Certified correlations of the spin-(½, 1) XXZ chain

Each cell n ∈ ℤ has spins aₙ and bₙ of lengths ½ and 1 (ħ = 1), and

H = Σₙ [aˣₙbˣₙ + aʸₙbʸₙ + bˣₙaˣₙ₊₁ + bʸₙaʸₙ₊₁ + 2 (aᶻₙbᶻₙ + bᶻₙaᶻₙ₊₁)].

Bound the mean of O = (bᶻₙ)², averaged over n, in every ground state, and then other correlations.

Bounds, including those on probabilities, are rounded outwards (lower ones down, upper ones up). Widths and probabilities come from the printed bounds.

The spectrum of O runs from 0 to 1. A matrix-product state of bond dimension χ = 16 has energy at most U = −2.246024 per cell. A ground state of H is a trial state for H + tΣₙO, so if that operator's energy is at least L(t), then t⟨O⟩ ≥ L(t) − U.

For t = 0.5, that operator is the sum of the translates of

K = 0.1 (aˣ₁bˣ₁ + aʸ₁bʸ₁) + 0.9 (aˣ₂bˣ₂ + aʸ₂bʸ₂) + 0.9 (bˣ₁aˣ₂ + bʸ₁aʸ₂) + 0.1 (bˣ₂aˣ₃ + bʸ₂aʸ₃) + 2 aᶻ₂bᶻ₂ + 2 bᶻ₁aᶻ₂ + 0.25 (bᶻ₁)² + 0.25 (bᶻ₂)².

The sectors of K begin at −1.793 for total Sᶻ = ±½, −1.785 for ±3/2, −1.768 for ±5/2 and 2.5 for ±7/2. So ⟨O⟩ ≥ (−1.793 + 2.246024)/0.5 ≥ 0.906.

For t = −0.5, take

K = 0.25 (aˣ₁bˣ₁ + aʸ₁bʸ₁) + 0.75 (aˣ₂bˣ₂ + aʸ₂bʸ₂) + 0.75 (bˣ₁aˣ₂ + bʸ₁aʸ₂) + 0.25 (bˣ₂aˣ₃ + bʸ₂aʸ₃) + 2 aᶻ₂bᶻ₂ + 2 bᶻ₁aᶻ₂ − 0.25 (bᶻ₁)² − 0.25 (bᶻ₂)².

The sectors of K begin at −2.724 for total Sᶻ = ±½, −2.698 for ±3/2, −2.665 for ±5/2 and 1.5 for ±7/2. So ⟨O⟩ ≤ (−2.724 + 2.246024)/(−0.5) ≤ 0.956.

Averaged over translations, any state's density matrix on the consecutive sites b₁, a₂, b₂, a₃, b₃, a₄, b₄ (written b₁…b₄) has equal marginals on its first and last five spins. Minimizing the energy over all such matrices, at round values of t picked with hindsight from the optimization below, gives:

t | L(t) | ⟨O⟩
−0.2 | −2.43506 | ≤ 0.9452
−0.1 | −2.34045 | ≤ 0.9443
−0.05 | −2.29324 | ≤ 0.9444
0.02 | −2.227251 | ≥ 0.9386
0.05 | −2.19902 | ≥ 0.9400
0.1 | −2.15200 | ≥ 0.9402

With t optimized for each side (in places only coarsely), and shown rounded, the interval closes as follows. Each row rests on separate certificates, which are not printed. Widths are fractions of the operator's spectral range.

best cluster tried of each length, by L(0) | L(0) | best t found (lower, upper) | ⟨O⟩ | width | time
b₁a₂b₂ | −2.303 | 0.89, −5.45 | 0.888 to 0.986 | 9.8% | 0.07 s
a₁…b₂ | −2.261 | 0.657, −1.2 | 0.892 to 0.962 | 7.0% | 0.1 s
a₁…a₃ | −2.2485 | 0.29, −0.42 | 0.922 to 0.951 | 2.9% | 0.1 s
a₁…b₃ | −2.24684 | 0.22, −0.25 | 0.934 to 0.948 | 1.4% | 0.3 s
b₁…b₄ | −2.246091 | 0.057, −0.071 | 0.9403 to 0.9442 | 0.39% | 9 s

Without any U, b₁…b₄ allows 0 to 1; with U = −1.99999 (χ = 1), 0.673 to 1; with U = −2.2448 (χ = 2), 0.933 to 0.951.

The same method bounds other means. The last two columns, from the density matrix that gives L(0) and from the trial state, are uncertified.

operator | spectral range | proved on b₁…b₄ | width | at L(0) | trial state
aˣₙbˣₙ + aʸₙbʸₙ | 1.414 | −0.247 to −0.235 | 0.85% | −0.241 | −0.241
aᶻₙbᶻₙ | 1 | −0.4431 to −0.4388 | 0.43% | −0.4409 | −0.4410
(bᶻₙ)² | 1 | 0.9403 to 0.9442 | 0.39% | 0.9423 | 0.9424
aᶻₙaᶻₙ₊₁ | 0.5 | 0.1917 to 0.1954 | 0.74% | 0.1935 | 0.1936
aˣₙaˣₙ₊₁ + aʸₙaʸₙ₊₁ | 1 | 0.0277 to 0.0303 | 0.26% | 0.0290 | 0.0287
bᶻₙbᶻₙ₊₁ | 2 | 0.8730 to 0.8814 | 0.42% | 0.8773 | 0.8774
bˣₙbˣₙ₊₁ + bʸₙbʸₙ₊₁ | 2.828 | 0.0635 to 0.0696 | 0.22% | 0.0665 | 0.0658
aᶻₙbᶻₙ₊₁ | 1 | −0.4126 to −0.4062 | 0.64% | −0.4095 | −0.4096
aˣₙbˣₙ₊₁ + aʸₙbʸₙ₊₁ | 1.414 | −0.0221 to −0.0120 | 0.71% | −0.0172 | −0.0156

These averages over n have consequences. The spin bₙ has z component 0 with mean probability 5.5 to 6.0%.